A one-dimensional cluster ABCD with contact forces

The real line holds one particle A of mass 2, one particle B of mass 2, one particle C of mass 3 and one particle D of mass 1. H = Σpᵢ²/2mᵢ + Σgᵢⱼδ(xᵢ − xⱼ) over six pairs (ħ = 1), where g(AB) = −2, g(AC) = −4, g(AD) = −2, g(BC) = −1, g(BD) = 1 and g(CD) = −2. Is ABCD stable, and where is the bottom E of its spectrum?

Decimal bounds, including those on the margin of stability, are rounded outwards (lower ones down, upper ones up). Percentages come from the printed bounds.

A pair of reduced mass μ has the cusp exp(−κ|x|), with κ = −μg: κ(AB) = 2 × 1 = 2, κ(AC) = 4 × 6/5 = 24/5, κ(AD) = 2 × 2/3 = 4/3, κ(BC) = 1 × 6/5 = 6/5, κ(BD) = −1 × 2/3 = −2/3 and κ(CD) = 2 × 3/4 = 3/2. So AB is bound at −½ × 2 × 2 = −2, AC is bound at −½ × 24/5 × 4 = −48/5, AD is bound at −½ × 4/3 × 2 = −4/3, BC is bound at −½ × 6/5 × 1 = −3/5 and CD is bound at −½ × 3/2 × 2 = −3/2.

Hall–Post: the internal kinetic energy is the sum of the pairs' relative ones with weights (mᵢ + mⱼ)/8, and each weight divides that pair's energy. Dropping the BD repulsion leaves E ≥ −2/(1/2) − (48/5)/(5/8) − (4/3)/(3/8) − (3/5)/(5/8) − (3/2)/(1/2) = −6047/225 ≥ −26.8756.

Barta: E is at least the least Hψ/ψ of any positive ψ. The product ψ of the six cusps cancels every δ, and decays in each gap at the rate a = Σκ of the pairs spanning it. With vᵢ = −∂ᵢ ln ψ/mᵢ, the twelve orderings up to reflection have
ordering | a | v | Hψ/ψ = −Σ½mv² | probability
ABCD | 122/15, 20/3, 13/6 | −61/15, 11/15, 3/2, 13/6 | −10259/450 | 0.0692
ABDC | 122/15, 20/3, 15/2 | −61/15, 11/15, −5/6, 5/2 | −12059/450 | 0.0200
ACBD | 122/15, 181/30, 13/6 | −61/15, 7/10, 29/15, 13/6 | −10511/450 | 0.0765
ACDB | 122/15, 181/30, 38/15 | −61/15, 7/10, 7/2, 19/15 | −11251/450 | 0.0654
ADBC | 122/15, 229/30, 15/2 | −61/15, 1/2, 1/15, 5/2 | −11719/450 | 0.0175
ADCB | 122/15, 229/30, 38/15 | −61/15, 1/2, 17/10, 19/15 | −10171/450 | 0.0517
BACD | 38/15, 20/3, 13/6 | −19/15, −31/15, 3/2, 13/6 | −5219/450 | 0.2222
BADC | 38/15, 20/3, 15/2 | −19/15, −31/15, −5/6, 5/2 | −7019/450 | 0.0642
BCAD | 38/15, 229/30, 13/6 | −19/15, −17/10, 41/15, 13/6 | −7091/450 | 0.1940
BDAC | 38/15, 181/30, 15/2 | −19/15, −7/2, −11/15, 5/2 | −7939/450 | 0.0709
CABD | 15/2, 181/30, 13/6 | −5/2, 11/15, 29/15, 13/6 | −7199/450 | 0.0829
CBAD | 15/2, 229/30, 13/6 | −5/2, −1/15, 41/15, 13/6 | −8639/450 | 0.0655
The least value, in ABDC, proves E ≥ −12059/450 ≥ −26.7978. The probabilities go as 1/Πa, and averaging with their unrounded values gives E ≤ −17.6292.

The v need not be a gradient. Squaring ∂ᵢ + mᵢvᵢ proves E ≥ −max Σ½mv² whenever the separation speeds of two neighbours, before and after their exchange, add up to at least −2g: 4 for AB, 8 for AC, 4 for AD, 2 for BC, −2 for BD and 4 for CD. The optimum rounds to this, with v reversed and negated in mirror images.
ordering | v | Σ½mv²
ABCD | −3.56, 0.39, 1.31, 2.42 | 18.32805
ABDC | −3.34, 0.68, −0.84, 2.05 | 18.27455
ACBD | −3.61, 0.66, 1.74, 1.77 | 18.27955
ACDB | −3.49, 0.66, 3.01, 0.98 | 18.32395
ADBC | −3.4, 0.49, 0.01, 2.11 | 18.3583
ADCB | −3.59, −0.14, 1.51, 1.41 | 18.30615
BACD | −2.12, −2.07, 1.75, 3.14 | 18.30285
BADC | −1.97, −1.99, 0.03, 2.64 | 18.29585
BCAD | −1.72, −1.61, 2.57, 3.12 | 18.31865
BDAC | −1.15, −3.19, −1.21, 2.64 | 18.32905
CABD | −2.72, 1.01, 2.03, 2.07 | 18.38105
CBAD | −2.31, −0.42, 2.56, 2.67 | 18.2986
In BCAD, for instance, BC has 0.11 + 1.89 = 2 with CBAD, CA has 4.18 + 3.82 = 8 with BACD and AD has 0.55 + 3.45 = 4 with BCDA. Hence E ≥ −18.38105.

For an upper bound, let the rate in a gap depend freely on the two groups that it separates: a = 7.6 for A–BCD, 3.2 for B–ACD, 7.6 for C–ABD, 2.6 for D–ABC, 7.3 for AB–CD, 6 for AC–BD and 7.8 for AD–BC.
ordering | probability | v | Σ½mv² | contacts Σga
ABCD | 0.0759 | −3.8, 0.15, 47/30, 2.6 | 21.52 | −15.2 − 7.3 − 5.2 = −27.7
ABDC | 0.0260 | −3.8, 0.15, −0.3, 38/15 | 24.13 | −15.2 + 7.3 − 15.2 = −23.1
ACBD | 0.0923 | −3.8, 8/15, 1.7, 2.6 | 21.14 | −30.4 − 6 + 2.6 = −33.8
ACDB | 0.0750 | −3.8, 8/15, 2.8, 1.6 | 21.35 | −30.4 − 12 + 3.2 = −39.2
ADBC | 0.0243 | −3.8, −0.2, 0.1, 38/15 | 24.10 | −15.2 + 7.8 − 7.6 = −15
ADCB | 0.0577 | −3.8, −0.2, 23/15, 1.6 | 20.55 | −15.2 − 15.6 − 3.2 = −34
BACD | 0.1802 | −1.6, −2.05, 47/30, 2.6 | 13.82 | −6.4 − 29.2 − 5.2 = −40.8
BADC | 0.0616 | −1.6, −2.05, −0.3, 38/15 | 16.43 | −6.4 − 14.6 − 15.2 = −36.2
BCAD | 0.1687 | −1.6, −23/15, 2.6, 2.6 | 16.23 | −3.2 − 31.2 − 5.2 = −39.6
BDAC | 0.0750 | −1.6, −2.8, −0.8, 38/15 | 16.75 | 3.2 − 12 − 30.4 = −39.2
CABD | 0.0923 | −38/15, 0.8, 1.7, 2.6 | 16.54 | −30.4 − 12 + 2.6 = −39.8
CBAD | 0.0710 | −38/15, −0.1, 2.6, 2.6 | 19.78 | −7.6 − 15.6 − 5.2 = −28.4
The unrounded entries give E ≤ −17.9711, and sums of 3, 8 and 24 such functions give −17.9945, −18.0599 and −18.0866 (1.1 s).

Against E ≤ −18.0866, relative gaps are 49% for Hall–Post, 48% for Barta and 1.3% for the unrounded v, whose bound is −18.3163 (30 ms). Dropping the BD repulsion lowers that to −19.649. Uncertified, the optimum's multipliers (and the trial state) give probability 0.144 (0.167) to BACD, 0.146 (0.160) to BCAD and 0.103 (0.098) to ACBD, the trial state's three likeliest orderings, while ⟨δ⟩ is 2.79 (2.70) for AB, 5.21 (5.18) for AC, 2.20 (2.16) for AD, 2.44 (2.53) for BC, 1.10 (1.26) for BD and 2.24 (2.25) for CD.

The same bound on the fragments gives thresholds of at least −14.7573 for B + ACD, at least −14.3346 for D + ABC, −48/5 for AC + BD, −7/2 for AB + CD, at least −2.8948 for C + ABD, −29/15 for AD + BC and at least −1.7323 for A + BCD. So ABCD is stable, by at least 3.3293, or about 18% of |E|.